Ground-state bootstrap of a circuit of six Josephson junctions on three islands

Superconducting islands 1, 2 and 3 and the ground, 0, are joined by the junctions 1–0 (area 0.5), 1–2 (flux phase π), 1–3, 2–0, 2–3 (area 0.5, flux phase π) and 3–0. A junction of the default area, 1, has capacitance C and Josephson energy 2, in units of e²/2C. H = 4nᵀc⁻¹n + V, where c is the capacitance matrix in units of C, nⱼ = −i ∂/∂φⱼ counts Cooper pairs, with no cut-off, and
  V = −cos φ₁ − 2 cos φ₂ − 2 cos φ₃ − 2 cos(φ₁ − φ₃) + 2 cos(φ₁ − φ₂) + cos(φ₂ − φ₃).
Bound the ground energy E₀ on both sides.

Bounds, including derived ones, are rounded outwards (lower ones down, upper ones up). Gaps and growth factors come from the printed numbers.

Here c = [2.5, −1, −1; −1, 2.5, −0.5; −1, −0.5, 2.5], so the charging energy is (8n₁² + 8n₁n₂ + 8n₁n₃ + 7n₂² + 6n₂n₃ + 7n₃²)/3. The ground state is invariant under (φ₁, φ₂, φ₃) → (−φ₁, −φ₂, −φ₃). For an angle θ, write i[H, θ] = 2κm with [θ, m] = i, and V′ = i[m, V]. The stationarity of m sin tθ is the recursion 2κt⟨m cos tθ m⟩ = ⟨V′ sin tθ⟩ − ½κt³⟨cos tθ⟩. For instance, at t = 1:
  θ = φ₁: κ = 8/3, m = n₁ + 0.5n₂ + 0.5n₃, V′ = sin φ₁ + sin φ₂ + sin φ₃ + sin(φ₁ − φ₃) − sin(φ₁ − φ₂)
    ⟨m cos θ m⟩ = (3 − 8⟨cos φ₁⟩ − 3⟨cos φ₂⟩ + 3⟨cos φ₃⟩ − 3⟨cos 2φ₁⟩ − 3⟨cos(φ₁ + φ₂)⟩ − 3⟨cos(φ₁ + φ₃)⟩ + 3⟨cos(φ₁ − φ₃)⟩ + 3⟨cos(φ₁ − φ₂)⟩ − 3⟨cos(2φ₁ − φ₃)⟩ + 3⟨cos(2φ₁ − φ₂)⟩)/32
  θ = φ₁ − φ₃: κ = 7/3, m = (4n₁ + n₂ − 3n₃)/7, V′ = (4 sin φ₁ + 2 sin φ₂ − 6 sin φ₃ + 14 sin(φ₁ − φ₃) − 6 sin(φ₁ − φ₂) − 4 sin(φ₂ − φ₃))/7
    ⟨m cos θ m⟩ = (42 + 18⟨cos φ₁⟩ + 12⟨cos φ₃⟩ − 49⟨cos(φ₁ − φ₃)⟩ − 12⟨cos(φ₁ − φ₂)⟩ − 18⟨cos(φ₂ − φ₃)⟩ − 12⟨cos(2φ₁ − φ₃)⟩ − 6⟨cos(φ₁ + φ₂ − φ₃)⟩ − 18⟨cos(φ₁ − 2φ₃)⟩ + 6⟨cos(φ₁ − φ₂ − φ₃)⟩ − 42⟨cos(2φ₁ − 2φ₃)⟩ + 18⟨cos(2φ₁ − φ₂ − φ₃)⟩ + 12⟨cos(φ₁ + φ₂ − 2φ₃)⟩)/196

For a real periodic F, H is the local energy ε = (H exp F)/exp F plus a positive form in the operators ∂ⱼ − ∂ⱼF. Take
  F = 0.22 cos φ₁ + 0.4 cos φ₂ + 0.44 cos φ₃ + 0.46 cos(φ₁ − φ₃) − 0.44 cos(φ₁ − φ₂) − 0.22 cos(φ₂ − φ₃)
  ∂₁F = −0.22 sin φ₁ − 0.46 sin(φ₁ − φ₃) + 0.44 sin(φ₁ − φ₂)
  ∂₂F = −0.4 sin φ₂ − 0.44 sin(φ₁ − φ₂) + 0.22 sin(φ₂ − φ₃)
  ∂₃F = −0.44 sin φ₃ + 0.46 sin(φ₁ − φ₃) − 0.22 sin(φ₂ − φ₃)
  ε = (−15215 − 6596 cos φ₁ − 12128 cos φ₂ − 14864 cos φ₃ + 968 cos 2φ₁ + 1760 cos(φ₁ + φ₂) + 1936 cos(φ₁ + φ₃) − 17772 cos(φ₁ − φ₃) + 14864 cos(φ₁ − φ₂) + 2800 cos 2φ₂ + 2640 cos(φ₂ + φ₃) + 6596 cos(φ₂ − φ₃) + 3388 cos 2φ₃ + 2024 cos(2φ₁ − φ₃) − 1936 cos(2φ₁ − φ₂) + 920 cos(φ₁ + φ₂ − φ₃) + 3036 cos(φ₁ − 2φ₃) − 968 cos(φ₁ − φ₂ + φ₃) + 48 cos(φ₁ − φ₂ − φ₃) − 2640 cos(φ₁ − 2φ₂) − 1760 cos(2φ₂ − φ₃) − 1936 cos(φ₂ − 2φ₃) + 3703 cos(2φ₁ − 2φ₃) − 3036 cos(2φ₁ − φ₂ − φ₃) + 3388 cos(2φ₁ − 2φ₂) − 2024 cos(φ₁ + φ₂ − 2φ₃) + 1936 cos(φ₁ − 2φ₂ + φ₃) + 968 cos(2φ₂ − 2φ₃))/15000
A sum of squares proves ε ≥ −3.15, so E₀ ≥ −3.15.

At level L, an operator O combines products of up to L of V's exponentials, and of up to L − 1 with one nⱼ. Every state has ⟨O†O⟩ ≥ 0, and the ground state is stationary and has ⟨O†[H, O]⟩ ≥ 0 too. The least and greatest ⟨H⟩ that they allow bound E₀, by exactly checked semidefinite duals. The gap is from the lower bound to the best trial energy, relative to the energy gained from V, −E₀ ≈ 2.57.

L | operators | lower, from ⟨O†O⟩ alone | lower | upper | gap | seconds
1 | 16 | −3.23 | −2.96 | none | 0.15 | 0.1
2 | 94 | −2.622 | −2.5753 | −1.10 | 0.0024 | 31

Trial states give E₀ ≤ −1.46 (a product state) and E₀ ≤ −2.5692 (all |nⱼ| ≤ 9). With constraints left out at level 2:

restriction | lower | distance from the best trial energy grows by
no exponential multiplies an nⱼ | −2.657 | ×14
⟨O†[H, O]⟩ ≥ 0 only at level 1, stationarity kept | −2.617 | ×7.8
no product of two exponentials | −2.648 | ×13

The constraints bound other means too. The last two columns are uncertified.

mean of | certified at level 2, with ⟨H⟩ ≤ the trial energy | an optimum of ⟨O†O⟩ ≥ 0 at level 1 | product state
cos φ₁ | [0.332, 0.400] | 0.36 | 0.56
cos(φ₁ − φ₂) | [−0.528, −0.461] | −0.52 | 0.051
cos(φ₁ − φ₃) | [0.623, 0.665] | 0.67 | 0.37
cos φ₂ | [−0.041, 0.032] | 0.12 | 0.091

O = 0.5 sin φ₁ − sin φ₂ + 0.8 sin φ₃ + 0.4 sin(φ₁ − φ₃) + 0.8 sin(φ₁ − φ₂) − 0.5 sin(φ₂ − φ₃) has zero mean, ⟨O[H, O]⟩ ≤ 5.095 and ⟨O²⟩ ≥ 3.623, so E₁ − E₀ ≤ 1.407 (diagonalization gives 1.196). With a flux phase of 0 on junction 2–3 instead, level 2 and a trial state put E₀ in [−2.5753, −2.5692], which overlaps the bounds above. Second-order perturbation theory gives −3.80, which is provably too low. The harmonic approximation min V + ½Σω, with min V ≈ −6.325 and ω ≈ 2.14, 3.44, 3.74, gives −1.665, which is provably too high.